The order of the levels of a flat-bottomed well

In the continuum in three dimensions, H = −∇² + V(r) (ħ = 1, mass ½), with V(r) = −200e^(−r⁴). A level's label starts with its number of radial nodes plus one. In what order do the lowest levels come, and how short a proof does each step have?

Bounds are rounded outwards (lower ones down, upper ones up), and each staircase's heights away from the curve that it bounds, sometimes with an extra margin. Gaps between levels come from the printed numbers.

At a fixed energy ε, the reduced radial function obeys w″ = Qw, with Q = ℓ(ℓ + 1)/r² + (V − ε). By Sturm's theorem its zeros count the sector's levels below ε, and raising Q can only remove zeros. So a staircase above Q can prove that one level is below ε, and a staircase below Q that the next is above. The table lists consecutive levels from a validated integration, with the running number of states, not counting spin. It then gives the gap to the next level, between the middles of their intervals and relative to the lower one's binding energy, a separating ε, and the fewest steps found for the two staircases, with at most 60 each and round radii.

level | E between | states | gap | ε | steps
1s | −178.3 and −178.2 | 1 | 10% | −173 | 5 + 2
1p | −159.7 and −159.6 | 4 | 13% | −149 | 8 + 4
1d | −138.93 and −138.92 | 9 | 2.7% | −137 | 36 + 22
2s | −135.16 and −135.15 | 10 | 14% | −126 | 6 + 5
1f | −116.72 and −116.71 | 17 | 3.9% | −115 | 43 + 40
2p | −112.16 and −112.15 | 20 | 17% | −99 | 11 + 9
1g | −93.39 and −93.38 | 29 | 4.9% | −91 | 31 + 58
2d | −88.78 and −88.77 | 34 | 2.3% | – | none found
3s | −86.70 and −86.69 | 35 | – | – | –

Three of these pairs of staircases are written out below. On a step of height ±k², let a be k times its length. Then y = w′/w becomes k(y + k tanh a)/(k + y tanh a) for +k², and k(y − k tan a)/(k + y tan a) for −k². w starts at zero, and the last step adds a zero if it's entered with y < −k. A wall is an infinitely high step, which starts w at zero or ends the count. Each row gives the radius where a step ends, its height (proved in interval arithmetic), a, the new y and the zeros so far. The proof itself uses unrounded a and y.

For 1p < −149, Q = 2/r² + 149 − 200e^(−r⁴), and a staircase above Q must give at least one zero:
r | height | a | y | zeros
0.115 | wall | – | ∞ | 0
0.215 | 100.3 | 1.001 | 13.14 | 0
0.31 | −7.3 | 0.2567 | 5.460 | 0
0.54 | −27.8 | 1.213 | −2.290 | 0
0.64 | −15.2 | 0.3899 | −5.131 | 0
0.75 | 6.9 | 0.2889 | −9.743 | 0
1 | 77.5 | 2.201 | 14.42 | 1
∞ | 149.7 | – | k ≈ 12.24 | 1

For 1d > −149, Q = 6/r² + 149 − 200e^(−r⁴), and a staircase below Q must give no zeros:
r | height | a | y | zeros
0.29 | 21.7 | 1.351 | 5.328 | 0
0.67 | −14.9 | 1.467 | −2.225 | 0
0.79 | −1.2 | 0.1315 | −3.241 | 0
∞ | 23.1 | – | k ≈ 4.806 | 0

For 2s < −126, Q = 126 − 200e^(−r⁴), and a staircase above Q must give at least two zeros:
r | height | a | y | zeros
0.32 | −71.9 | 2.713 | −18.58 | 0
0.6 | −49.6 | 1.972 | −0.2735 | 1
0.69 | −33.4 | 0.5201 | −3.683 | 1
0.79 | −9.4 | 0.3066 | −7.510 | 1
0.96 | 40.5 | 1.082 | −38.94 | 1
∞ | 126.1 | – | k ≈ 11.23 | 2

For 1f > −126, Q = 12/r² + 126 − 200e^(−r⁴), and a staircase below Q must give no zeros:
r | height | a | y | zeros
0.31 | 52.7 | 2.250 | 7.422 | 0
0.42 | 0.1 | 0.03479 | 4.093 | 0
0.73 | −17.1 | 1.282 | −2.268 | 0
0.85 | −2.1 | 0.1739 | −3.479 | 0
∞ | 23.9 | – | k ≈ 4.889 | 0

For 2p < −99, Q = 2/r² + 99 − 200e^(−r⁴), and a staircase above Q must give at least two zeros:
r | height | a | y | zeros
0.076 | wall | – | ∞ | 0
0.14 | 245.3 | 1.002 | 20.54 | 0
0.2 | 1.2 | 0.06573 | 9.240 | 0
0.27 | −50.6 | 0.4979 | 3.149 | 0
0.59 | −72.4 | 2.723 | 8.305 | 1
0.69 | −56.2 | 0.7497 | 0.6524 | 1
0.75 | −43.1 | 0.3939 | −1.994 | 1
0.82 | −25.2 | 0.3514 | −4.488 | 1
0.9 | −2.3 | 0.1213 | −7.310 | 1
1.05 | 41.6 | 0.9675 | −16.29 | 1
∞ | 99.7 | – | k ≈ 9.985 | 2

For 1g > −99, Q = 20/r² + 99 − 200e^(−r⁴), and a staircase below Q must give no zeros:
r | height | a | y | zeros
0.33 | 85 | 3.042 | 9.262 | 0
0.4 | 29 | 0.3770 | 6.917 | 0
0.46 | 2.2 | 0.08899 | 4.985 | 0
0.52 | −13 | 0.2163 | 3.216 | 0
0.72 | −21.6 | 0.9295 | −1.562 | 0
0.79 | −15.3 | 0.2738 | −2.997 | 0
0.86 | −4.5 | 0.1485 | −4.202 | 0
0.96 | 10.3 | 0.3209 | −5.401 | 0
∞ | 35.1 | – | k ≈ 5.925 | 0